The valence population of S in BS⁺ from density matrices under an energy cap

BS⁺ has a bond of 1.58 Å, with z pointing from B to S. Ĥ is the Coulomb Hamiltonian of 8 electrons (12 more are frozen) in 8 orbitals: 5σ² 6σ² 2π⁴ of Hartree–Fock (RHF) in cc-pVTZ, and the 4 virtual combinations closest to the STO-3G space. Its rounded integrals define a finite-basis problem, not the continuum one. Energies are in mEh, with totals counted from E(RHF) = −421.765 Eh. The Fock levels are 5σ −1271 (68% on S), 6σ −835 (71% on S), 2π −697 (67% on S), 7σ −340 (87% on B), 3π −122 (67% on B) and 8σ 369 (52% on B). Percentages are uncertified weights of orbitals on atoms and, below, of vectors in excitations i → a of the RHF determinant (only the largest are listed).

ψ is the lowest of 492 ¹A₁ states (in C₂v), and A is the valence population of S, the number of electrons in its atomic orbitals. Operators are projected on these states. Atomic orbitals are the valence STO-3G functions, projected on the active orbitals and Löwdin-orthogonalized. Enclose ⟨A⟩ in ψ by semidefinite programs over the 352 elements of the one- and two-electron density matrices, given the electron number N, the spin S and an upper bound U on the energy. Bounds are rounded outwards. Widths are taken from the printed bounds; other table entries, intermediate steps and diagnostics use unrounded values.

The one-electron matrix of A has the rounded eigenvalues 0 (×4), 1 (×4). Filling the unrounded ones from either end with 4 pairs gives A₋ = 0 ≤ A ≤ A₊ = 8. Shell by shell, RHF gives 2×0.6830 (5σ) + 2×0.7112 (6σ) + 4×0.6740 (2π) ≈ 5.484. Every state has ⟨O†O⟩ ≥ 0 for O ~ aa (D), a†a† (Q) and a†a (G), and ⟨O†O + OO†⟩ ≥ 0 for aaa (T1) and a†aa (T2). For O ~ a†a that keep its spin and spatial symmetry, the eigenstate ψ also obeys 8 Brillouin equations ⟨[Ĥ, O]⟩ = 0 (B) and, being the lowest, stability, ⟨[O†, [Ĥ, O]]⟩ ≥ 0 (St). So ⟨A⟩ lies between the extremes of A over all density matrices that pass these tests and have ⟨Ĥ⟩ ≤ U; no gap is needed. With U = −107.16, from full CI, verified dual solutions give these intervals, whose widths are in units of 0.118, the distance from RHF's 5.484 to the uncertified true 5.366:
conditions | largest block | seconds | energy ≥ | ⟨A⟩ | width
D and occupations ≤ 2 | 16 | 0.48 | −2353 | [2.54, 7.74] | 44
DQ | 16 | 0.51 | −1042 | [3.34, 6.25] | 25
DQG | 24 | 1.5 | −126 | [5.03, 5.62] | 5.0
DQG + B | 24 | 1.3 | −126 | [5.19, 5.42] | 1.9
DQG + T1 + T2 | 160 | 33 | −108.3 | [5.29, 5.44] | 1.3
DQG + T1 + T2 + B | 160 | 34 | −108.3 | [5.343, 5.382] | 0.33

B removes 61% of the DQG width. It cannot raise the energy bound, since the relaxed set is closed under orbital rotations. T1 and T2 take the distance from that bound to U from 18.84 to 1.14, for which a square-root law predicts a width of 0.59×√(1.14/18.84) ≈ 0.15; it is 0.15. Keeping occupations between 0 and 2, DQG + B gives [5.11, 5.46] without D, [5.11, 5.44] without Q and [3.51, 5.68] without G.

On states of this N and S, with the squares O†O sorted by O's spin, the DQG certificates read, with rounded multipliers, A − 5.03 ⪰ 0.00768(U − Ĥ) + squares, whose mean in ψ includes 78% from singlet G, 6.1% from triplet G and 5.8% from singlet D; and 5.62 − A ⪰ 0.00789(U − Ĥ) + squares, whose mean in ψ includes 67% from singlet G, 11% from triplet G and 8.7% from singlet Q. DQG's extreme one-electron density matrices (uncertified) differ most in:
element | of A | at the minimum | in ψ | at the maximum
7σ | 0.126 | 0.399 | 0.074 | 0.156
2π–3π | 0.469 | −0.062 | −0.011 | 0.111
2π (one orbital) | 0.674 | 1.764 | 1.930 | 1.888
5σ–8σ | 0.379 | −0.013 | 0.025 | 0.070
The minimum has |⟨[Ĥ, O]⟩| = 210 for the rotation of 2π into 3π, and a violated doublet T2 condition, led by a†(3π) a(3π) a(2π). The maximum has |⟨[Ĥ, O]⟩| = 210 for the rotation of 2π into 3π, and a violated doublet T2 condition, led by a†(3π) a(3π) a(2π).

Looser caps give these intervals, beside the extremes over genuine states under the same cap:
cap U | all ¹A₁ states (uncertified) | DQG | DQG + B | DQG + B + St
none | – | [A₋, A₊] | [0.20, 6.97] | [2.91, 5.92]
0 (RHF) | [4.67, 6.06] | [4.58, 6.09] | [4.95, 5.56] | [4.95, 5.56]
−95.7 (CISD) | [5.14, 5.59] | [4.95, 5.70] | [5.15, 5.44] | [5.15, 5.44]
−107.16 (full CI) | [5.359, 5.373] | [5.03, 5.62] | [5.19, 5.42] | [5.19, 5.42]

Under the RHF and CISD caps, DQG + B gives a narrower interval than perfect knowledge of which density matrices belong to states would. With no cap, B and St leave 38% of DQG's interval, and B alone 85%. The RHF value, 5.4842, is first excluded by DQG + B, and DQG + T1 + T2 + B proves that correlation in this space lowers ⟨A⟩ by 0.102 to 0.142. The net charge on S, 6 − ⟨A⟩, lies in [0.618, 0.657].